Conditions for an energy difference from 2-RDM bounds: 4 electrons in 4 orbitals of oxirane with its C1–C2 bond stretched to 2.10 Å

Oxirane (C₂H₄O, SMILES C1CO1, with its heavy atoms numbered from the left), with its C1–C2 bond stretched from 1.46 to 2.10 Å. Bond lengths in Å: C2–H7 1.07. We keep 4 electrons in 4 atom-centred combinations of RHF/6-31G* orbitals, and freeze the other 20. They are 1 = sp(C2→H7), 2 = s(H7), 3 = p(C1), 4 = p(C2).

H = Σ h_pq E_pq + ½ Σ (pq|rs)(E_pq E_rs − δ_qr E_ps), where E_pq = a_p†a_q + b_p†b_q, and a and b annihilate up and down electrons. Our bounds are for this finite model, defined by these rounded integrals, with h_pq = h_qp, (pq|rs) = (qp|rs) = (rs|pq) and all others zero. All energies are in millihartree.
h11 = −1824, h22 = −1464, h33 = −1057, h44 = −1538, h12 = −458, h13 = −8, h14 = 26, h23 = −6, h24 = 33, h34 = 96
(11|11) = 827, (11|22) = 508, (11|33) = 244, (11|44) = 588, (22|22) = 812, (22|33) = 200, (22|44) = 368, (33|33) = 566, (33|44) = 263, (44|44) = 567
(12|12) = 14, (13|13) = 1, (14|14) = 68, (24|24) = 5, (34|34) = 6
(11|12) = 11, (11|13) = −2, (11|14) = −4, (11|23) = −1, (11|34) = 13, (22|12) = 24, (22|14) = −6, (22|23) = −2, (22|24) = −6, (22|34) = 1, (33|12) = −2, (33|13) = −2, (33|14) = −17, (33|24) = −5, (33|34) = 10, (44|12) = −7, (44|13) = 2, (44|24) = 3, (44|34) = 10
(12|14) = −1, (12|24) = −1, (12|34) = −2, (13|14) = 3, (14|23) = −1, (14|24) = 4, (14|34) = 5, (23|34) = −1, (24|34) = 1

Let Δ be the energy of the lowest doublet with 3 electrons less that of the lowest singlet with 4, which is an ionization energy within these orbitals. The difference of two lower bounds only estimates Δ. A rigorous window takes each lower bound against the other state's upper bound, so its width is the sum of the two gaps. Which conditions narrow it? The variational 2-RDM (two-electron reduced density matrix) lower bound, or bootstrap, is a semidefinite program. Its unknowns are the one- and two-body moments (expectation values), and it minimizes ⟨H⟩ under conditions that the true state meets. The moments that it finds, the minimizer, need not be those of any state. They can be taken real, and averaged over spin rotations. For an open shell, averaging over rotations makes the program smaller but the bound weaker. We start with the sum rules ⟨N⟩ = 4, ⟨E_pq N⟩ = 4⟨E_pq⟩ and ⟨S²⟩ = 0 for the singlet, or ⟨N⟩ = 3, ⟨E_pq N⟩ = 3⟨E_pq⟩ and ⟨S²⟩ = ¾ for the doublet, and with ⟨O†O⟩ ≥ 0 for every O that removes two electrons (the P condition), adds two (Q) or moves one (G). At each step we try further conditions, going on to larger ones, up to a limit, if none gains much. We shortlist them by their results, and from that list keep for both states the cheapest that narrows the window at least nine tenths as much as the best. Where a cost differs between the states we give the larger.

For orbital 1, say, α1 = a1†a1, β1 = b1†b1, α1′ = 1 − α1, n1 = E11, m1 = 2 − n1, q1 = n1 − 1, S1 is its spin, and s1 projects on single occupation. Numbers are computed in floating point unless they are called proved. Proved bounds are rounded outwards. Unproved energies and gains can be off by 1 in their last digit, as we round them so that they add up. Working uses the printed numbers, an expectation value given without working uses the unrounded moments, and a 0 may be a small number rounded.

The upper bounds come from trial states. Their main configurations are given as the number of electrons in each orbital, with their weights rounded down.
With 4 electrons, the lowest singlet eigenvector is at −4626.963, with 1111 44.3%, 2011 20.8%, 0211 11.7%, 1102 6.6%, 1120 6.3%, 2020 3.7%.
With 3 electrons, the lowest doublet eigenvector is at −4269.828, with 1110 27.7%, 1101 27.2%, 2010 18.4%, 2001 14.1%, 0201 6.5%, 0210 5.2%.
They put Δ at 357.135.

Step 1. P, Q and G leave gaps of 1.714 and 1.361. So the difference of the two lower bounds has an error of +0.353, and the window on Δ has width 3.075.

We look at the singlet. We show a few of the moments, rounded, in units of 10⁻⁴. We mostly pick ones that differ a lot from the trial state's, or that a test below depends on.
moment | meaning | trial state | minimizer
S1·S2 | spin correlation of sp(C2→H7) and s(H7) | −4290 | −4344
S1·S3 | spin correlation of sp(C2→H7) and p(C1) | −231 | −274
S1·S4 | spin correlation of sp(C2→H7) and p(C2) | 210 | 268
S2·S3 | spin correlation of s(H7) and p(C1) | 207 | 264
S2·S4 | spin correlation of s(H7) and p(C2) | −228 | −272
E31E41 | electrons from sp(C2→H7) to p(C1) and from sp(C2→H7) to p(C2) | −54 | −261
E41E42 | electrons from sp(C2→H7) to p(C2) and from s(H7) to p(C2) | −22 | −160
Against the trial state, the minimizer changes the terms of H that move no electrons by −3.21. Among the others, it saves most on moving two electrons from sp(C2→H7) to p(C1) and p(C2) (−0.12), then two electrons from sp(C2→H7) and s(H7) to p(C2) (−0.11), then a pair from sp(C2→H7) to s(H7) (−0.07).

To find the numbered tests, we scan thousands of simple inequalities at the minimizer, and pick a few that it breaks, favouring short ones with a large estimated gain. For contrast, we sometimes add one that it meets.

(1) An orbital that is empty or doubly occupied acts as a spin ½ (Anderson's pseudospin), which adding a pair flips. W = ¼[(n3 − 1)(n4 − 1) + (E34² + E43²)] is a product of the pseudospins of p(C1) and p(C2). It is ¼ or −¾ if neither is singly occupied, and otherwise 0. So W ≤ ¼(1 − s3).
⟨¼(1 − s3) − W⟩ = ⟨¼ − ¼ s3 − ¼ q3q4 − ½ E43²⟩ = 2500 − ¼(7722) − ¼(−2274) − ½(2265) = 5.5, so it holds. The trial state gives 11.

Erdahl's T1 condition is ⟨O†O + OO†⟩ ≥ 0 for any sum O of products of three annihilators. The three-body terms cancel.
(2) This tests the amplitude for moving two electrons from s(H7) and p(C1) to p(C2) with the T1 operators u = a1a2b3, v = a1a4b4 and w = b1a2a3, writing (u,v) for ⟨u†v + vu†⟩.
(u,u) = ⟨α1α2β3 + α1′α2′β3′⟩ = ⟨1 − α1 − α2 − β3 + α1α2 + α1β3 + α2β3⟩ = 7
(v,v) = ⟨α1α4β4 + α1′α4′β4′⟩ = ⟨1 − α1 − α4 − β4 + α1α4 + α1β4 + α4β4⟩ = 1031
(w,w) = ⟨β1α2α3 + β1′α2′α3′⟩ = ⟨1 − β1 − α2 − α3 + β1α2 + β1α3 + α2α3⟩ = 3079
(u,v) = ⟨a4†b4†b3a2⟩ = 74
(u,w) = ⟨−a1†b3†b1a3⟩ = −183
(v,w) = 0
For O = 18u − v + w, (O,O) = 324(7) + 1031 + 3079 − 36(74) + 36(−183) − 2(0) = −2874, which is impossible. The trial state gives 827. Mixing in 2874/3701 ≈ 78% of the trial state would repair it, so alone it can close at most that much of the gap.

We look at the doublet.
moment | meaning | trial state | minimizer
S1·S4 | spin correlation of sp(C2→H7) and p(C2) | 131 | 220
S2·S4 | spin correlation of s(H7) and p(C2) | −141 | −224
E41² | a pair from sp(C2→H7) to p(C2) | −249 | −341
E41m1 | an electron from sp(C2→H7) to p(C2), times holes in sp(C2→H7) | −139 | −127
E41E42 | electrons from sp(C2→H7) to p(C2) and from s(H7) to p(C2) | −206 | −296
Against the trial state, the minimizer changes the terms of H that move no electrons by −2.12. Among the others, it saves most on moving a pair from sp(C2→H7) to p(C2) (−0.62).

(3) This tests the amplitude for moving an electron from sp(C2→H7) to p(C2) with the T1 operators u = a1a2b4, v = a1b1a2 and w = a1b1a3.
(u,u) = ⟨α1α2β4 + α1′α2′β4′⟩ = ⟨1 − α1 − α2 − β4 + α1α2 + α1β4 + α2β4⟩ = 8
(v,v) = ⟨α1β1α2 + α1′β1′α2′⟩ = ⟨1 − α1 − β1 − α2 + α1β1 + α1α2 + β1α2⟩ = 16
(w,w) = ⟨α1β1α3 + α1′β1′α3′⟩ = ⟨1 − α1 − β1 − α3 + α1β1 + α1α3 + β1α3⟩ = 1855
(u,v) = ⟨b4†b1 − b4†b1α1 − b4†b1α2⟩ = 19
(u,w) = ⟨−a2†b4†b1a3⟩ = 76
(v,w) = ⟨−a3†a2 + a3†a2α1 + a3†a2β1⟩ = −10
For O = 18u − 13v − w, (O,O) = 324(8) + 169(16) + 1855 − 468(19) − 36(76) + 26(−10) = −4737, which is impossible. The trial state gives 2091. So alone it can close at most 4737/6828 ≈ 69% of the gap.

T2 is like T1, but for products of a creator followed by two annihilators. T2′ extends T2 by letting each of its two squares add its own single annihilators, on any of the same orbitals, to O. Braces limit O to some orbitals. Three sets in braces give the orbitals for each of O's three factors. Doublet or quartet limits O to that spin.
A condition's cost is its number of Lagrange multipliers: one for an equation or inequality, and r(r + 1)/2 for each spin block with r rows, which makes 424 for P, Q and G. Its gain is the rise in the bound when we add it and solve again.
To search for good orbitals for a type of condition, we estimate the gains of many choices for one state, solve with up to three of the most promising, and list the best for that state. Other candidates may just take the orbitals of a numbered test. In all we solve with 14 conditions, and list 8.
condition | cost | singlet's gain | doublet's gain | error | width
(2) alone | 1 | 0.276 | 0.000 | +0.077 | 2.799
(3) alone | 1 | 0.001 | 0.171 | +0.523 | 2.903
(2) with any coefficients | 6 | 0.301 | 0.000 | +0.052 | 2.774
T2 on {1,2}†{3}{3,4} | 24 | 0.408 | 0.000 | −0.055 | 2.667
T1 on {1}{1,4}{2,3} | 24 | 0.496 | 0.291 | +0.148 | 2.288
quartet T2 on {1,3,4} | 45 | 0.920 | 0.000 | −0.567 | 2.155
quartet T2 on {1,2,4} | 45 | 0.559 | 0.093 | −0.113 | 2.423
T2′ on {3}†{2}{1,4} | 81 | 0.360 | 0.000 | −0.007 | 2.715
We keep quartet T2 on {1,3,4}, and the gaps become 0.794 and 1.361. The window is narrower, but the two errors cancel less well than before.

Step 2. The doublet has the larger gap.
moment | meaning | trial state | minimizer
S1·S4 | spin correlation of sp(C2→H7) and p(C2) | 131 | 220
S2·S4 | spin correlation of s(H7) and p(C2) | −141 | −224
E41² | a pair from sp(C2→H7) to p(C2) | −249 | −341
E41m1 | an electron from sp(C2→H7) to p(C2), times holes in sp(C2→H7) | −139 | −127
E13E41 | electrons from p(C1) to sp(C2→H7) and from sp(C2→H7) to p(C2) | 3161 | 3280

The negative eigenvalues of the whole T1 matrix, over spin orbitals, add up to −125 in those units, with most weight on products of the orbitals 124 (31%), 112 (17%), 122 (16%) and 123 (14%). Those of T2 add up to −646, led by 4†12 (11%), 1†12 (8%), 3†12 (6%) and 1†14 (6%).

(4) This tests the amplitude for moving a pair from sp(C2→H7) to p(C2) with the T2 operators u = b3†a1a2, v = b4†a1a2 and w = b1†a2a4.
(u,u) = ⟨α1α2β3′ + α1′α2′β3⟩ = ⟨β3 + α1α2 − α1β3 − α2β3⟩ = 9
(v,v) = ⟨α1α2β4′ + α1′α2′β4⟩ = ⟨β4 + α1α2 − α1β4 − α2β4⟩ = 25
(w,w) = ⟨β1′α2α4 + β1α2′α4′⟩ = ⟨β1 − β1α2 − β1α4 + α2α4⟩ = 2887
(u,v) = ⟨b4†b3 − b4†b3α1 − b4†b3α2⟩ = −10
(u,w) = ⟨a4†b3†b1a1⟩ = −64
(v,w) = ⟨a4†b4†b1a1⟩ = −170
For O = 14u + 11v + w, (O,O) = 196(9) + 121(25) + 2887 + 308(−10) + 28(−64) + 22(−170) = −936, which is impossible. The trial state gives 1921. So alone it can close at most 936/2857 ≈ 33% of the gap.

(5) This tests the amplitude for moving an electron from sp(C2→H7) to p(C2) with the T1 operators u = a1b1a2, v = a1a2b4 and w = a1a4b4.
(u,u) = ⟨α1β1α2 + α1′β1′α2′⟩ = ⟨1 − α1 − β1 − α2 + α1β1 + α1α2 + β1α2⟩ = 16
(v,v) = ⟨α1α2β4 + α1′α2′β4′⟩ = ⟨1 − α1 − α2 − β4 + α1α2 + α1β4 + α2β4⟩ = 8
(w,w) = ⟨α1α4β4 + α1′α4′β4′⟩ = ⟨1 − α1 − α4 − β4 + α1α4 + α1β4 + α4β4⟩ = 1906
(u,v) = ⟨b4†b1 − b4†b1α1 − b4†b1α2⟩ = 19
(u,w) = ⟨−a4†b4†b1a2⟩ = 148
(v,w) = ⟨−a4†a2 + a4†a2α1 + a4†a2β4⟩ = 63
For O = 20u − 20v − w, (O,O) = 400(16) + 400(8) + 1906 − 800(19) − 40(148) + 40(63) = −7094, which is impossible. The trial state gives 4449.

We solve with 17 conditions, and list 9.
condition | cost | singlet's gain | doublet's gain | error | width
(4) alone | 1 | 0.000 | 0.040 | −0.527 | 2.115
quartet T2 on {1,2} | 3 | 0.000 | 0.000 | −0.567 | 2.155
T1 on {1,2} | 3 | 0.000 | 0.000 | −0.567 | 2.155
(5) with any coefficients | 6 | 0.000 | 0.165 | −0.402 | 1.990
(4) with any coefficients | 6 | 0.000 | 0.044 | −0.523 | 2.111
T1 on {1,3,4} | 37 | 0.225 | 0.000 | −0.792 | 1.930
T1 on {1,2,4} | 37 | 0.095 | 0.557 | −0.105 | 1.503
T2 on {1,2,3,4}†{1}{2} | 46 | 0.000 | 0.234 | −0.333 | 1.921
T2′ on {1,2} | 81 | 0.000 | 0.000 | −0.567 | 2.155
We keep T1 on {1,2,4}, and the gaps become 0.699 and 0.804.

Step 3. The doublet has the larger gap.
moment | meaning | trial state | minimizer
S1·S2 | spin correlation of sp(C2→H7) and s(H7) | −4120 | −4134
S1·S4 | spin correlation of sp(C2→H7) and p(C2) | 131 | 198
S2·S4 | spin correlation of s(H7) and p(C2) | −141 | −215
E31 | an electron from sp(C2→H7) to p(C1) | 163 | 212
E41² | a pair from sp(C2→H7) to p(C2) | −249 | −259

(6) This tests the amplitude for moving an electron from s(H7) to p(C1) with the T1 operators u = a1a2a4 and v = a1a3a4.
(u,u) = ⟨α1α2α4 + α1′α2′α4′⟩ = ⟨1 − α1 − α2 − α4 + α1α2 + α1α4 + α2α4⟩ = 4
(v,v) = ⟨α1α3α4 + α1′α3′α4′⟩ = ⟨1 − α1 − α3 − α4 + α1α3 + α1α4 + α3α4⟩ = 2053
(u,v) = ⟨−a3†a2 + a3†a2α1 + a3†a2α4⟩ = −120
For O = 17u + v, (O,O) = 289(4) + 2053 + 34(−120) = −871, which is impossible. The trial state gives 206.

We solve with 16 conditions, and list 9.
condition | cost | singlet's gain | doublet's gain | error | width
(6) with any coefficients | 3 | 0.000 | 0.093 | −0.012 | 1.410
quartet T2 on {1,2} | 3 | 0.000 | 0.000 | −0.105 | 1.503
T1 on {1}{4}{2,3} | 13 | 0.000 | 0.093 | −0.012 | 1.410
T1 on {1,3,4} | 37 | 0.147 | 0.000 | −0.252 | 1.356
T1 on {1,2,3} | 37 | 0.030 | 0.001 | −0.134 | 1.472
T2 on {1,3,4}†{1}{1,2} | 51 | 0.000 | 0.063 | −0.042 | 1.440
T2′ on {1,2} | 81 | 0.000 | 0.000 | −0.105 | 1.503
T1 on {1,4}{2,4}{1,2,3} | 130 | 0.463 | 0.409 | −0.159 | 0.631
T2 on {1,2,3,4}†{1,2}{1,2} | 146 | 0.052 | 0.125 | −0.032 | 1.326
We keep T1 on {1,4}{2,4}{1,2,3}, and the gaps become 0.236 and 0.395. The window is narrower, but the two errors cancel less well than before.

Step 4. The doublet has the larger gap.
moment | meaning | trial state | minimizer
S1·S4 | spin correlation of sp(C2→H7) and p(C2) | 131 | 165
S2·S3 | spin correlation of s(H7) and p(C1) | −21 | −31
S2·S4 | spin correlation of s(H7) and p(C2) | −141 | −179
E32 | an electron from s(H7) to p(C1) | 312 | 318
E41² | a pair from sp(C2→H7) to p(C2) | −249 | −255

We can ask that a few orbitals have a positive reduced density matrix, with only the electron numbers and spins that the other orbitals can complete. Its higher moments are new unknowns, shared with any other condition on those orbitals.
We solve with 4 conditions, and list 3.
condition | cost | singlet's gain | doublet's gain | error | width
quartet T2 on {1,2,3} | 45 | 0.000 | 0.000 | −0.159 | 0.631
quartet T2 on {1,2,4} | 45 | 0.000 | 0.055 | −0.104 | 0.576
density matrices of {1,2,4} and {1,3,4} | 156 | 0.220 | 0.379 | 0.000 | 0.032
We keep the density matrices of {1,2,4} and {1,3,4}, and the gaps become 0.016 and 0.016.

For comparison, P, Q and G would leave 0.067 and 0.256 with all of T1 at a cost of 220, or 0.004 and 0.000 with all of T2′ at a cost of 2928.

For the member of the multiplet with Sz = S, which S₊ annihilates, instead of the average over rotations, P, Q and G alone would cost 1156 and leave an energy gap of 0.039 for the doublet.

For the conditions that we kept, the Lagrange multipliers write H as a constant plus terms with nonnegative expectation values (a sum-of-squares certificate, too long to print). Rounding them and the trial states, checking in exact arithmetic and rounding the result outwards proves −4626.979 ≤ E(singlet) ≤ −4626.962 and −4269.844 ≤ E(doublet) ≤ −4269.828.
So 357.118 ≤ Δ ≤ 357.151.